Model of an ion on its first red and second blue sidebands: which of two sectors lies lower

A doublet (σz = ±1, σ₊ = σ₋† = |↑⟩⟨↓|) couples to an untruncated oscillator a. In units of a's quantum,
H = a†a + 0.25σz + 1.5(aσ₊ + a†σ₋) + 0.2(a†²σ₊ + a²σ₋).
E₁ is the lowest energy among the states that H connects to |0,↓⟩ (no quanta), and E₂ the same for |1,↑⟩. Enclose E₂ − E₁.

Bounds are rounded outwards (lower ones down, upper ones up), and pivots are rounded down. Gaps come from the printed numbers.

First sector. aσ₊ annihilates |0,↓⟩, and a†²σ₊ and a†σ₋ alternately generate |0,↓⟩, |2,↑⟩, |3,↓⟩, |5,↑⟩, |6,↓⟩, …. In this chain d(n) = ⟨n|H|n⟩ and β(n) = ⟨n−1|H|n⟩², counting sites from 0.
|3j,↓⟩: d(2j) = 3j − 0.25, β(2j) = 2.25(3j).
|3j+2,↑⟩: d(2j+1) = (3j+2) + 0.25 = 3j + 2.25, β(2j+1) = 0.04(3j+2)(3j+1).
Thus d = −0.25, 2.25, 2.75, 5.25, 5.75, 8.25, 8.75, 11.25, … and β = 0, 0.08, 6.75, 0.8, 13.5, 2.24, 20.25, 4.4, ….

Second sector. a²σ₋ annihilates |1,↑⟩, and a†σ₋ and a†²σ₊ alternately generate |1,↑⟩, |2,↓⟩, |4,↑⟩, |5,↓⟩, |7,↑⟩, ….
|3j+1,↑⟩: d(2j) = (3j+1) + 0.25 = 3j + 1.25, β(2j) = 0.04(3j+1)(3j).
|3j+2,↓⟩: d(2j+1) = (3j+2) − 0.25 = 3j + 1.75, β(2j+1) = 2.25(3j+2).
Thus d = 1.25, 1.75, 4.25, 4.75, 7.25, 7.75, 10.25, 10.75, … and β = 0, 4.5, 0.48, 11.25, 1.68, 18, 3.6, 24.75, ….

In the second sector, ψ = (50, −46, 11, −7) has Σψ² = 4786 and Σdψ² = 3125 + 3703 + 514.25 + 232.75 = 7575, and the links subtract 2(2300√4.5 + 506√0.48 + 77√11.25) ≥ 10975.7, so ⟨H⟩ ≤ (7575 − 10975.7)/4786 ≤ −0.71. For any weight q > 0, a link can lower the energy by at most qψ(n)² + (β/q)ψ(n−1)², by a completed square. So H ≥ diag R, with R(n) = d(n) − q(n) − β(n+1)/q(n+1) and q(0) = 0. In the first sector, q(2j) = 0.9(3j) and q(2j+1) = 0.64(3j+2) give
R(2j) = 3j − 0.25 − 0.9(3j) − 0.0625(3j+1) = 0.1125j − 0.3125,
R(2j+1) = 3j + 2.25 − 0.64(3j+2) − 2.5 = 1.08j − 1.53.
Beyond site 4, R(n) ≥ R(6) = 0.025 ≥ x = −0.446, so there the pivots of H − x, eliminated inwards by p(n) = d(n) − x − β(n+1)/p(n+1), are at least q(n). From q(5) = 5.12, rounding down:
p(4): 6.196 − 2.24/5.12 → 5.758
p(3): 5.696 − 13.5/5.758 → 3.351
p(2): 3.196 − 0.8/3.351 → 2.957
p(1): 2.696 − 6.75/2.957 → 0.413
p(0): 0.196 − 0.08/0.413 → 0.002
All are positive, so E₁ ≥ −0.446 > −0.71 ≥ E₂.

Conversely, for E₁, ψ = (20, −14, 12, −3, 2) has Σψ² = 753 and Σdψ² = −100 + 441 + 396 + 47.25 + 23 = 807.25, and the links subtract 2(280√0.08 + 168√6.75 + 36√0.8 + 6√13.5) ≥ 1139.83, so ⟨H⟩ ≤ (807.25 − 1139.83)/753 ≤ −0.441. For E₂, q(2j) = 0.64(3j+1) and q(2j+1) = 0.9(3j+2) give, for n ≥ 1,
R(2j) = 3j + 1.25 − 0.64(3j+1) − 2.5 = 1.08j − 1.89,
R(2j+1) = 3j + 1.75 − 0.9(3j+2) − 0.0625(3j+3) = 0.1125j − 0.2375.
Beyond site 3, R(n) ≥ R(5) = −0.0125 ≥ x = −0.716, and from q(4) = 4.48:
p(3): 5.466 − 1.68/4.48 → 5.091
p(2): 4.966 − 11.25/5.091 → 2.756
p(1): 2.466 − 0.48/2.756 → 2.291
p(0): 1.966 − 4.5/2.291 → 0.001
Hence 0.264 ≤ E₁ − E₂ ≤ −0.441 + 0.716 = 0.275.

With more digits, and the two gaps' sum relative to the splitting of about 0.270:
last site kept | E₁ | E₂ | both gaps/splitting | decided | time
1 | [−0.54, −0.28] | [−0.81, −0.63] | 1.6 | yes | 7 ms
2 | [−0.450, −0.405] | [−0.724, −0.679] | 0.33 | yes | 7 ms
4 | [−0.4447, −0.4424] | [−0.7139, −0.7128] | 0.013 | yes | 8 ms
5 | [−0.44423, −0.44367] | [−0.713756, −0.713667] | 0.0024 | yes | 6 ms
7 | [−0.4441687, −0.4441607] | [−0.7137307, −0.7137294] | 3.4e-5 | yes | 7 ms
So −0.2695700 ≤ E₂ − E₁ ≤ −0.2695607 from the last row, against 1.5 without the coupling. The last row's upper states have ⟨a†a⟩ ≈ 1.19 and ⟨σz⟩ ≈ −0.469, against ⟨a†a⟩ ≈ 1.58 and ⟨σz⟩ ≈ 0.090 (uncertified).

With the couplings scaled by λ:
λ | E₂ − E₁
0.25 | [1.16, 1.17]
0.5 | [0.655, 0.656]
0.75 | [0.137, 0.138]
1 | [−0.270, −0.269]
1.25 | [−0.266, −0.265]
1.5 | [−0.146, −0.145]
2 | [−0.000957, −0.000956]
Both levels are continuous in λ, so they cross between λ = 0.75 and 1.